Free energy of the lattice gas on the square lattice with second neighbours

The infinite square lattice with second neighbours has a site at each integer (x,y). Sites that differ by (1,0) or (0,1) share a bond of type 1, and those that differ by (1,−1) or (1,1) share a bond of type 2. Each site holds n = 0 or 1 particles. The Boltzmann weight has a factor (1/4)^(nᵢnⱼ) for each bond of type 1, (4/3)^(nᵢnⱼ) for each bond of type 2 and 2^nᵢ for each site. Bound κ = lim Z^(1/N), where Z sums these weights on a rectangle of N sites with free boundaries. The free energy per site is −kT ln κ.

Bounds are rounded outwards (lower ones down, upper ones up), and the gaps between them come from the printed numbers.

Let λₙ and μₙ be the growth factors of Z per row on an open strip and on a cylinder, with rows of n sites. Building Z column by column instead uses a matrix S that is symmetric, because the weights are mirror symmetric. Rayleigh's principle for S, with half of a strip as trial vector, gives κ^(n−m) ≥ λₙ/λₘ for odd m < n, and tr Sⁿ gives κⁿ ≤ μₙ for even n (Calkin–Wilf).

Each growth factor is the top eigenvalue of a transfer matrix T. Rows equivalent under spatial symmetry form one class. Entry (i, j) sums the weights of all rows of class j that can follow one of class i.

Strip of 1, on 0, 1: 2T = [2 4; 2 1], so λ₁ = (3 + √33)/4 ≈ 2.1861.
Strip of 2, on 00, 01, 11: 18T = [18 72 18; 18 57 6; 18 24 2] has the characteristic factor x³ − 77x² − 588x + 6048, so λ₂ ≈ 4.6219.
Cylinder of 2, joined both ways round, on 00, 01, 11: 324T = [324 1296 81; 324 1314 36; 324 576 16] maps (11, 11, 6) to (18306, 18234, 9996), so 18234/11 ≤ 324μ₂ ≤ 9996/6. Numerically, μ₂ ≈ 5.1205.
Strip of 3, on 000, 001, 010, 011, 101, 111: 324T = [324 1296 648 648 1296 162; 324 810 864 540 324 54; 324 1728 162 216 2304 72; 324 1080 216 180 576 24; 324 324 1152 288 81 18; 324 432 288 96 144 8] maps (35, 26, 37, 20, 22, 12) to (112428, 82944, 118134, 63972, 70146, 38412), so 70146/22 ≤ 324λ₃ ≤ 112428/35. Numerically, λ₃ ≈ 9.8588.
Cylinder of 3, on 000, 001, 011, 111: 5832T = [5832 34992 17496 729; 5832 34020 14256 324; 5832 28512 7560 144; 5832 15552 3456 64] maps (45, 42, 33, 20) to (2324052, 2168208, 1712304, 1030952), so 1030952/20 ≤ 5832μ₃ ≤ 1712304/33. Numerically, μ₃ ≈ 8.8616.

Each eigenvalue lies between a Rayleigh quotient and the largest ratio (Tv)ᵢ/vᵢ of a positive vector (Collatz–Wielandt), and what follows uses those enclosures unrounded, or the exact values. The table skips some odd n, takes the best m, and gives the least gap so far in ln κ over the estimated entropy, Δ ≈ 0.46 per site.
n | m | κ ≥ | κ ≤ | gap/Δ | time
2 | 1 | 2.1141 | 2.2629 | 15% | <0.01 s
3 | 1 | 2.1235 | – | 14% | <0.01 s
4 | 3 | 2.1345 | 2.1603 | 2.6% | <0.01 s
5 | 3 | 2.1349 | – | 2.6% | <0.01 s
6 | 5 | 2.1356 | 2.1440 | 0.85% | <0.01 s
8 | 7 | 2.1358 | 2.1392 | 0.35% | <0.01 s
10 | 9 | 2.1359 | 2.1374 | 0.15% | 0.01 s
12 | 11 | 2.13591 | 2.13661 | 0.071% | 0.04 s
14 | 13 | 2.13591 | 2.13627 | 0.037% | 0.2 s
16 | 15 | 2.13592 | 2.13610 | 0.018% | 0.9 s

Parity matters here: μ₃^(1/3) = 2.069 is below κ. The trial vector may also weight the states 0, 1 along each side of the strip: (8, 7) lifts √(λ₃/λ₁) from 2.1235 to 2.1257, and (4, 5) lifts √(λ₅/λ₃) from 2.134981 to 2.135049.

Altogether 0.758897 ≤ ln κ ≤ 0.758982. With all weights raised to the powers 1 ∓ 0.02, μ₁₆ gives κ ≤ 2.12389 and κ ≤ 2.14886. As ln κ is convex in that power, chords to κ ≥ 2.13592 bound its slope, the mean log weight per site: 0.282 ≤ ⟨ln w⟩ ≤ 0.303. So the entropy has 0.455 ≤ ln κ − ⟨ln w⟩ ≤ 0.477.